Nucleation of superconductivity at a surface in a reversing magnetic field

The linearized Ginzburg–Landau operator H = −∂²/∂x² + (−i∂/∂y − A(x))² acts in the continuum half-plane, with ∂ψ/∂x = ½ψ at x = 0. The field B = A′ is −1 for 0 < x < 1.5 and 1 for x > 1.5, and A(0) = 0. Enclose E, the bottom of the spectrum.

Bounds are rounded outwards (lower ones down, upper ones up), and the least values of G and the parabolas' minima are rounded down. Gaps come from the printed numbers.

Here A = −x and x − 3 in turn. For ψ = e^(iky)f(x), the potential for f is (A − k)², with lowest level E(k).

From above, take f = 8 + 2x − x² on 0 < x < 4, and 0 elsewhere.
x | ∫f² | ∫f′² | ∫Af² | ∫A²f²
0 to 1.5 | 18393/160 | 3/2 | −56727/640 | 399267/4480
1.5 to 4 | 2875/32 | 215/6 | −26125/384 | 204625/2688
The best k is ⟨A⟩ ≈ −0.7650, with energy 0.1823 + 0.8069 − 0.5852 + 0.1563 (the last from the boundary), so E ≤ 0.561.

At k = −0.8, for any continuous F, expanding ∫(f′ + Ff)² ≥ 0 bounds E(k) by the least of G = F′ − F² + (A + 0.8)².
x | F | G | least
0 to 0.25 | −0.5 + 0.32x | 0.71 − 1.28x + 0.8976x² | 0.446
0.25 to 0.5 | −0.53 + 0.44x | 0.7991 − 1.1336x + 0.8064x² | 0.433
0.5 to 0.75 | −0.55 + 0.48x | 0.8175 − 1.072x + 0.7696x² | 0.444
0.75 to 1 | −0.55 + 0.48x | 0.8175 − 1.072x + 0.7696x² | 0.446
1 to 1.25 | −0.47 + 0.4x | 0.8191 − 1.224x + 0.84x² | 0.435
1.25 to 1.5 | −0.27 + 0.24x | 0.8071 − 1.4704x + 0.9424x² | 0.441
1.5 to 1.75 | −0.27 + 0.24x | 5.0071 − 4.2704x + 0.9424x² | 0.420
1.75 to 2 | −0.62 + 0.44x | 4.8956 − 3.8544x + 0.8064x² | 0.412
2 to 2.25 | −0.94 + 0.6x | 4.5564 − 3.272x + 0.64x² | 0.434
2.25 to 2.5 | −1.12 + 0.68x | 4.2656 − 2.8768x + 0.5376x² | 0.433
2.5 to 2.75 | −1.12 + 0.68x | 4.2656 − 2.8768x + 0.5376x² | 0.417
2.75 to 3 | −1.12 + 0.68x | 4.2656 − 2.8768x + 0.5376x² | 0.420
above 3 | −1.78 + 0.9x | 2.5716 − 1.196x + 0.19x² | 0.689
The boundary term has the right sign, as F(0) = −0.5 ≥ −0.5, so E(−0.8) ≥ 0.412, against an uncertified estimate of 0.512.

Outside −4 ≤ k ≤ 2.5, |A − k| ≥ 2.5 for 0 ≤ x ≤ 1.5. Any zero of A − k then has 2.5 magnetic lengths of uniform field on each side. Cut out with Neumann ends, that oscillator starts above 0.98|B|, and the potential is higher everywhere else, so E(k) ≥ 0.98. In between, E(k) − k² is a minimum of functions linear in k, so it's concave and lies above its chords. Fine step potentials bound E(k) at each node:
k | E(k) ≥ | parabola below E back to the last node (rounded) | its minimum
−4 | 9.434 | – | –
−1 | 0.542 | k² + 2.0360k + 1.5780 | 0.541 at −1.02
−0.81 | 0.512 | k² + 1.6521k + 1.1941 | 0.511 at −0.83
−0.7 | 0.520 | k² + 1.5827k + 1.1379 | 0.511 at −0.79
−0.6 | 0.542 | k² + 1.5200k + 1.0940 | 0.520 at −0.7
0 | 0.865 | k² + 1.1383k + 0.8650 | 0.541 at −0.57
1.2 | 0.999 | k² − 1.0883k + 0.8650 | 0.568 at 0.54
2.5 | 0.999 | k² − 3.7000k + 3.9990 | 0.576 at 1.85
The weakest stretch, −0.81 to −0.7, gives E ≥ 0.511.

Finite elements at k = −0.802 give E ≤ 0.512389. Adding nodes where the bound is weakest, with each E(k) bounded to five places:
nodes | weakest k | lower | gap/max abs(B) | seconds
2 | −0.10 | −5.8 | 6.3 | 0.5
4 | −0.93 | 0.00 | 0.51 | 0.8
7 | −0.60 | 0.5094 | 0.0030 | 1
10 | −0.80 | 0.512313 | 7.6e-5 | 2
With 10 nodes, the parabolas stay above the unrounded upper bound outside [−0.81, −0.79], so any minimizing k lies there.

At k = −0.802, ⟨x⟩ ≈ 1.45, ⟨(A − k)²⟩ ≈ 0.217 and E″ ≈ 1.5, and the regions hold 0.5461 and 0.4539 of the state (uncertified). The band dips at least 0.487 below the bulk Landau level 1.